Where the heavier nuclei go in LiH₄⁶⁺ as a piece of the diamond lattice

Sites 1–5 are fixed at (0,0,2), (0,2,0), (1,1,1), (2,2,2) and (3,3,1), in units of 0.9/√3. Arrangement I has Li on 1; II has Li on 2; III has Li on 3; IV has Li on 4; V has Li on 5. The other sites hold protons. An electron in ℝ³ has H = −½Δ − Σ Zᵢ/rᵢ in atomic units, Zᵢ being the 5 charges and rᵢ its distances to them. How do I, II, III, IV and V rank by the ground energy E, and by E + U with the nuclear repulsion U?

Bounds are rounded outwards (lower ones down, upper ones up). Differences and the percentage come from the printed bounds.

First, each one's point group, its repulsion, and the upper bound from an atomic orbital exp(−Zᵢrᵢ) on the best site:
I (C₁): U = 6/0.9 + 8/√2.16 + 1/√2.97 + 3/√5.13 is in [14.01476, 14.01477]. Site 1 feels the potential 1/0.9 + 2/1.47 + 1/2.26 ≈ 2.91, and gives E ≤ −7.39.
II (C₁): U = 6/0.9 + 8/√2.16 + 3/√2.97 + 1/√5.13 is in [14.29226, 14.29227]. Site 2 feels the potential 1/0.9 + 2/1.47 + 1/1.72 ≈ 3.05, and gives E ≤ −7.53.
III (C₁): U = 10/0.9 + 6/√2.16 + 1/√2.97 + 1/√5.13 is in [16.21536, 16.21537]. Site 3 feels the potential 3/0.9 + 1/1.47 ≈ 4.01, and gives E ≤ −8.45.
IV (C₁): U = 8/0.9 + 8/√2.16 + 1/√2.97 + 1/√5.13 is in [15.35396, 15.35397]. Site 4 feels the potential 2/0.9 + 2/1.47 ≈ 3.58, and gives E ≤ −8.04.
V (C₁): U = 6/0.9 + 6/√2.16 + 3/√2.97 + 3/√5.13 is in [13.81445, 13.81446]. Site 5 feels the potential 1/0.9 + 1/1.47 + 1/1.72 + 1/2.26 ≈ 2.82, and gives E ≤ −7.29.

By Lieb's monotonicity theorem, E can't fall if none of the 10 distances shrinks. No matching of equal nuclei does that for any two of I, II, III, IV and V.

Write E = −k²/2. Relative to −½Δ + k²/2, each k/rᵢ has the eigenvalue 1/n on the nth shell of Sturmians (hydrogen orbitals with exponent k) about its site. Raising these to 1/(N+1) past shell N can only strengthen the attraction, and dropping them only weaken it, so finite matrices enclose E (Birman–Schwinger). The table has these enclosures, and how many of the 10 pairs they order.
N | I | II | III | IV | V | by E | by E+U | time
2 | [−9.54, −5.62] | [−9.54, −5.68] | [−9.77, −6.45] | [−9.66, −6.10] | [−9.53, −5.52] | 0 | 0 | 90 ms
4 | [−8.00, −6.90] | [−8.05, −7.11] | [−8.75, −8.09] | [−8.43, −7.65] | [−7.92, −6.72] | 3 | 3 | 0.2 s
6 | [−7.71, −7.30] | [−7.82, −7.48] | [−8.60, −8.37] | [−8.25, −7.98] | [−7.61, −7.15] | 7 | 7 | 0.6 s
9 | [−7.61, −7.45] | [−7.73, −7.60] | [−8.546, −8.467] | [−8.184, −8.088] | [−7.50, −7.33] | 8 | 8 | 6.8 s

N = 9 leaves open I/II, I/V in E, and I/II, I/V in E + U. The ground state is invariant under its point group, and the same shells give a floor ρ under the second invariant level. So an invariant Gaussian trial function with variance σ² has Temple's E ≥ ⟨H⟩ − σ²/(ρ − ⟨H⟩).
I: 565 functions (15 s) give E ≤ ⟨H⟩ ≤ −7.549466 and σ² ≤ 0.000400; with ρ = −5.2, E(I) ≥ −7.549466 − 0.000400/2.349466 ≥ −7.54964.
II: 565 functions (15 s) give E ≤ ⟨H⟩ ≤ −7.681920 and σ² ≤ 0.000413; with ρ = −5.16, E(II) ≥ −7.681920 − 0.000413/2.52192 ≥ −7.68209.
V: 565 functions (17 s) give E ≤ ⟨H⟩ ≤ −7.429225 and σ² ≤ 0.000420; with ρ = −5.23, E(V) ≥ −7.429225 − 0.000420/2.199225 ≥ −7.42942.

With the best bounds above, the differences in E are IV − III in [0.28, 0.46], II − IV in [0.405, 0.503], I − II in [0.13228, 0.13263] and V − I in [0.12004, 0.12042]. So III < IV < II < I < V. The widest enclosure is 9.3% of the least difference between III and V, 1.03758. The differences in E + U are I − V in [0.07988, 0.08028], II − I in [0.14486, 0.14523], IV − II in [0.559, 0.656] and III − IV in [0.40, 0.58]. So V < I < II < IV < III.